Do 4pσ and 6hσ cross in LiHe⁴⁺?

An electron in ℝ³ has H = −½Δ − 3/r_A − 2/r_B in atomic units, with A and B fixed R apart. In ξ = (r_A+r_B)/R and η = (r_B−r_A)/R, the level 4pσ has axial angular momentum m = 0, 2 nodes in ξ and one node in η, and 6hσ has m = 0, no node in ξ and 5 nodes in η (the names are those of the united atom). Are their energies E(R) ever equal?

Bounds are rounded outwards (lower ones down, upper ones up). The column "apart by at least" and the percentage come from the printed bounds.

4pσ starts from charge 5's 4p as −25/32 − (5/16)R². 3sσ and 4pσ never cross, so at large R they end at −1/2 (n = 3 on A) and −9/32 (n = 4 on A), 4pσ with parabolic numbers n₁ = 2, n₂ = 1. There it is about −9/32 − 2/R + 4/R².
6hσ starts from charge 5's 6h as −25/72 − 0.001079R². The levels 1sσ, 2pσ, … differ only in η nodes and never cross. At large R the first 5 go to A's n = 1 to 3 and B's n = 1 to 2, so 6hσ ends at −9/32 on A, with n = 4 and parabolic numbers n₁ = 0, n₂ = 3. There it is about −9/32 − 2/R − 12/R².
These series put 4pσ lower at small R and 6hσ lower at large R.

With E = −2p²/R², 2r_Ar_B(H−E) is the sum of X = −∂(ξ²−1)∂ + p²(ξ²−1) − 5Rξ on ξ > 1 and Y = −∂(1−η²)∂ + p²(1−η²) − Rη on |η| < 1. 4pσ pairs X's third eigenvalue α with Y's second β, and 6hσ the lowest with the sixth. As α + β grows with p and vanishes at the level, a level is above a trial energy exactly when its α + β > 0 there. On Laguerre and Legendre series, X and Y are diagonal plus a sum of squares. Dropping the squares beyond a cut gives exact floors under α and β, and zeroing the coefficients beyond it gives ceilings.
At R = 6 and p = 3, 4pσ has α ≤ −11 and β ≤ 9, so α + β ≤ −2; 6hσ has α ≥ −31 and β ≥ 34, so α + β ≥ 3. So 4pσ < −2(3/6)² < 6hσ.
At R = 10 and p = 5, 4pσ has α ≥ −12 and β ≥ 17, so α + β ≥ 5; 6hσ has α ≤ −45 and β ≤ 44, so α + β ≤ −1. So 6hσ < −2(5/10)² < 4pσ.
Hence they cross between 6 and 10. At 10, cuts at N Laguerre and L Legendre terms give:
N | L | 6hσ | 4pσ | apart by at least | time
4 | 7 | [−0.613, −0.498] | [−0.451, −0.443] | 0.047 | 20 ms
4 | 9 | [−0.553, −0.534] | [−0.446, −0.443] | 0.088 | 20 ms
5 | 11 | [−0.5365, −0.5361] | [−0.4444, −0.4443] | 0.0917 | 20 ms

Bisecting [6, 10], with cuts that enclose each level to 1/30 of their difference before rounding:
R | 4pσ | 6hσ | lower | N, L (each the larger of the two levels')
8 | [−0.4811, −0.4809] | [−0.4778, −0.4777] | 4pσ | 5, 11
9 | [−0.461, −0.460] | [−0.515, −0.512] | 6hσ | 5, 10
8.5 | [−0.471, −0.470] | [−0.498, −0.496] | 6hσ | 5, 10
8.2 | [−0.4766, −0.4764] | [−0.4857, −0.4856] | 6hσ | 5, 11
8.1 | [−0.4788, −0.4786] | [−0.4818, −0.4817] | 6hσ | 5, 11
8.05 | [−0.479844, −0.479842] | [−0.479750, −0.479748] | 4pσ | 5, 12
8.08 | [−0.4792, −0.4791] | [−0.4810, −0.4809] | 6hσ | 5, 11
8.06 | [−0.47963, −0.47961] | [−0.48016, −0.48014] | 6hσ | 5, 12
A crossing lies in [8.05, 8.06], a range of 0.12%. The product RE falls as R grows, by the virial theorem, so the energy there is between 8.06×(−0.47962)/8.05 ≥ −0.48022 and 8.05×(−0.47984)/8.06 ≤ −0.47924, using long cuts for 4pσ's floor at 8.06 and its ceiling at 8.05.

There, uncertified, 4pσ has kinetic energy 0.295, ⟨ξ⟩ = 1.66 and ⟨η⟩ = −0.05 in its eigenfunctions of X and Y, and 6hσ has 0.799, 1.28 and −0.06, so the slopes differ by 0.504/8.05 ≈ 0.063. Both have m = 0, yet the non-crossing rule fails, because α is a further conserved quantity: about −12.9 for 4pσ and −38.2 for 6hσ.

Since RE falls, on a stretch [x, y] the difference 4pσ − 6hσ is at least (y × 4pσ's floor at y − x × 6hσ's ceiling at x)/y:
on [16.5, 20], (16.5×0.491 − 20×0.371)/20 ≥ 0.0340;
on [13.6, 16.5], (13.6×0.53 − 16.5×0.39)/16.5 ≥ 0.0468;
on [11.4, 13.6], (11.4×0.54 − 13.6×0.41)/13.6 ≥ 0.0426;
on [10, 11.4], (10×0.53 − 11.4×0.43)/11.4 ≥ 0.0349.
That excludes a crossing from 10 to 20.